Densest packings on the triangular lattice that avoid given separations

The infinite triangular lattice consists of the integer points (x, y), with metric R² = x² + xy + y². Each site has an occupation n = 0 or 1. Pairs fall into symmetry classes, and no two particles may form a pair of an excluded class.

class | R² | example | pairs per site
2 | 3 | (0,0) to (1,1) | 3
4 | 7 | (0,0) to (2,1) | 6
5 | 9 | (0,0) to (3,0) | 3
6 | 12 | (0,0) to (2,2) | 3
9 | 19 | (0,0) to (3,2) | 6

Bound the greatest density θ of this hard-core gas, over all configurations, when the excluded classes are {4, 5}, {2, 4, 5}, {2, 4, 5, 6} or {2, 4, 5, 6, 9}.

An inequality that holds in every state of a small cluster can be averaged over all the cluster's symmetry images. That makes it a linear constraint on θ = ⟨n⟩ in any configuration, periodic or not. Below, a, b, c, … are the values on a cluster's sites, in order, and brackets give the classes of their pairs.

Excluding {4, 5}.
On the pair a (0,0), b (2,1) [excluded], ⟨(1−a)(1−b)⟩ = 1 − 2θ ≥ 0. Hence θ ≤ 1/2.
On the equilateral triangle a (3,0), b (0,1), c (1,3) [all pairs excluded], only one particle fits, so 1 − 3θ ≥ 0. Hence θ ≤ 1/3.
On a cluster of 12 sites, optimized weights (not listed), checked on all 143 allowed states, give 7 − 27θ ≥ 0. Hence θ ≤ 7/27.
With particles only at (0,−1), (1,−1), (−1,0), (0,0), (1,0), (−1,1), (0,1), with periods (3,3), (−3,6) (27-site 3√3×3√3 cell), θ = 7/27 is attained.

Excluding {2, 4, 5}.
On the rhombus a (1,−1), b (−1,0), c (2,0), d (0,1) [all pairs excluded], only one particle fits, so 1 − 4θ ≥ 0. Hence θ ≤ 1/4.
With particles only at (0,0), with periods (2,0), (0,2) (4-site 2×2 cell), θ = 1/4 is attained.

Excluding {2, 4, 5, 6}.
On the centred hexagon a (2,−1), b (0,0), c (3,0), d (1,1), e (−1,2), f (2,2), g (0,3) [all pairs excluded], only one particle fits, so 1 − 7θ ≥ 0. Hence θ ≤ 1/7.
With particles only where 4x − y ≡ 0, 1, 5 mod 21 (21-site √21×√21 cell), θ = 1/7 is attained.

Excluding {2, 4, 5, 6, 9}.
On a cluster of 22 sites, optimized weights (not listed), checked on all 258 allowed states, give 7 − 52θ ≥ 0. Hence θ ≤ 7/52.
With particles only where 9x − y ≡ 0, 1, 5, 6, 10, 41 mod 45 (45-site cell), θ = 2/15, which is 1/780 short.

excluded classes | sites in the largest cluster that the bound uses | upper bound | packing's density | gap relative to that density
{4, 5} | 12 | 7/27 | 7/27 | 0
{2, 4, 5} | 4 | 1/4 | 1/4 | 0
{2, 4, 5, 6} | 7 | 1/7 | 1/7 | 0
{2, 4, 5, 6, 9} | 22 | 7/52 | 2/15 | 0.96%